12 repelling beads joined by 11 springs into a star with arms of 1, 1, 1, 2, 3 and 3 springs

Classical beads a to l move in three dimensions. Each of the springs ab, bc, cd, de, df, dg, dh, dj, hi, jk, kl has the energy r²/2, and each of the 66 pairs of beads adds 1/r², r being their distance. Springs can cross. Enclose the lowest energy E₀.

Bounds are rounded outwards (lower ones down, upper ones up), the best c down, and energies in other dimensions up. Unless stated otherwise, gaps come from the printed bounds, and shares of the gap are rounded so that they add up.

For any w > 0, 1/r² ≥ m(w) − wr²/2 with m = √(2w), and equality at w = 2/r⁴. Giving each pair a weight w leaves Σ m(w) plus a quadratic form in the positions, with the matrix Ω = L − L(w), where L is the springs' graph Laplacian and L(w) that of the weights. So Ω ⪰ 0 proves E₀ ≥ Σ m(w).

Equal weights. The degrees are 1, 2, 2, 6, 1, 1, 1, 2, 1, 2, 2, 1, and det(λ − L) = λ(λ − 1)²(λ³ − 5λ² + 6λ − 1)(λ⁶ − 15λ⁵ + 78λ⁴ − 181λ³ + 192λ² − 84λ + 12). Its lowest nonzero root, 0.1981, must cover the eigenvalue 12w of L(w), so w = 0.0165 (rounded down) and E₀ ≥ 11.98.

Paths. There are 11, 20, 17, 13, 4, 1 pairs at graph distances D = 1, 2, 3, 4, 5, 6. Try w = c/D⁴. By Cauchy–Schwarz a pair's r² is at most D times the sum of r² along a shortest path, so it loads each spring there by c/D³, shared equally among such paths. The loads, divided by c, are
cd dj: 1 + 6/8 + 8/27 + 8/64 + 3/125 + 1/216 = 2.1999
dh: 1 + 6/8 + 7/27 + 4/64 + 2/125 = 2.0878
de df dg: 1 + 5/8 + 3/27 + 2/64 = 1.7674
bc jk: 1 + 2/8 + 6/27 + 7/64 + 3/125 + 1/216 = 1.6102
hi: 1 + 1/8 + 5/27 + 2/64 + 2/125 = 1.3574
ab kl: 1 + 1/8 + 1/27 + 5/64 + 2/125 + 1/216 = 1.2608
Loads up to 1 keep Ω ⪰ 0, so c ≈ 0.4546. The unrounded c gives m ≈ 0.9535, 0.2384, 0.1059, 0.0596, 0.0381, 0.0265 and E₀ ≥ 18.01. Testing Ω directly allows c = 0.5861, for 20.45.

Free weights. E is convex in the Gram matrix of the beads, so its minimum in 11 dimensions is easy to find, and its unrounded distances give the best w, here rounded down.
pairs | D | r | w | m | r in 3D
ab kl | 1 | 1.257 | 0.801 | 1.2657 | 1.26
bc jk | 1 | 1.360 | 0.585 | 1.0817 | 1.36
cd dj | 1 | 1.589 | 0.313 | 0.7912 | 1.62
de df dg | 1 | 1.433 | 0.474 | 0.9737 | 1.43–1.44
dh | 1 | 1.552 | 0.344 | 0.8295 | 1.56
hi | 1 | 1.288 | 0.727 | 1.2058 | 1.29
ac jl | 2 | 2.616 | 0.0426 | 0.2919 | 2.62
bd dk | 2 | 2.948 | 0.0264 | 0.2298 | 2.99
ce cf cg ej fj gj | 2 | 2.317 | 0.0693 | 0.3723 | 2.08–2.16
ch hj | 2 | 2.513 | 0.0501 | 0.3165 | 2.35
cj | 2 | 2.603 | 0.0435 | 0.2950 | 3.23
di | 2 | 2.839 | 0.0307 | 0.2478 | 2.85
ef eg fg | 2 | 2.188 | 0.0873 | 0.4179 | 2.03–2.86
eh fh gh | 2 | 2.283 | 0.0736 | 0.3837 | 2.12–3.00
ad dl | 3 | 4.205 | 0.00639 | 0.1130 | 4.24
be bf bg ek fk gk | 3 | 3.485 | 0.0135 | 0.1643 | 3.18–3.31
bh hk | 3 | 3.702 | 0.0106 | 0.1456 | 3.51
bj ck | 3 | 3.815 | 0.00944 | 0.1374 | 4.59
ci ij | 3 | 3.633 | 0.0114 | 0.1510 | 3.40
ei fi gi | 3 | 3.379 | 0.0153 | 0.1749 | 3.19–4.29
ae af ag el fl gl | 4 | 4.655 | 0.00425 | 0.0922 | 4.32–4.48
ah hl | 4 | 4.881 | 0.00352 | 0.0839 | 4.69
aj cl | 4 | 5.006 | 0.00318 | 0.0797 | 5.84
bi ik | 4 | 4.655 | 0.00426 | 0.0923 | 4.34
bk | 4 | 4.880 | 0.00352 | 0.0839 | 5.94
ai il | 5 | 5.727 | 0.00185 | 0.0608 | 5.38
ak bl | 5 | 5.978 | 0.00156 | 0.0559 | 7.19
al | 6 | 6.998 | 0.000834 | 0.0408 | 8.43
Ω has the diagonal 0.126, 0.518, 0.734, 3.512, 0.088, 0.088, 0.088, 0.58, 0.161, 0.734, 0.518, 0.126, and exact elimination finds only the positive pivots 0.126, 0.204, 0.127, 0.406, 0.002, 0.002, 0.001, 0.310, 0.0009, 0.102, 0.006. So E₀ ≥ 22.11. Weights of 14 digits (0.01 s) give 22.13, and with the best of 150 descents in 3D,
22.13 ≤ E₀ ≤ 22.43.

Relative to the upper bound, the gap is 47% with equal weights, 20% with paths, 8.8% with the best c and 1.3% with free weights. The relaxed optimum spans 5 dimensions (numerically), with Σx² = 39.8, 20.3, 5.89, 2.39, 2.39 along its principal axes. The trial has Σx² = 58.4, 13.3, 4.09. Of the gap, from unrounded values, 0.3% is the quadratic form Ω, and the tangents lose 99.7%, led by the rows of ef (24.1%), eh (23.1%) and ce (10.9%). The best energies found in 1D (42.39) and in 2D (23.44) obey the same bound.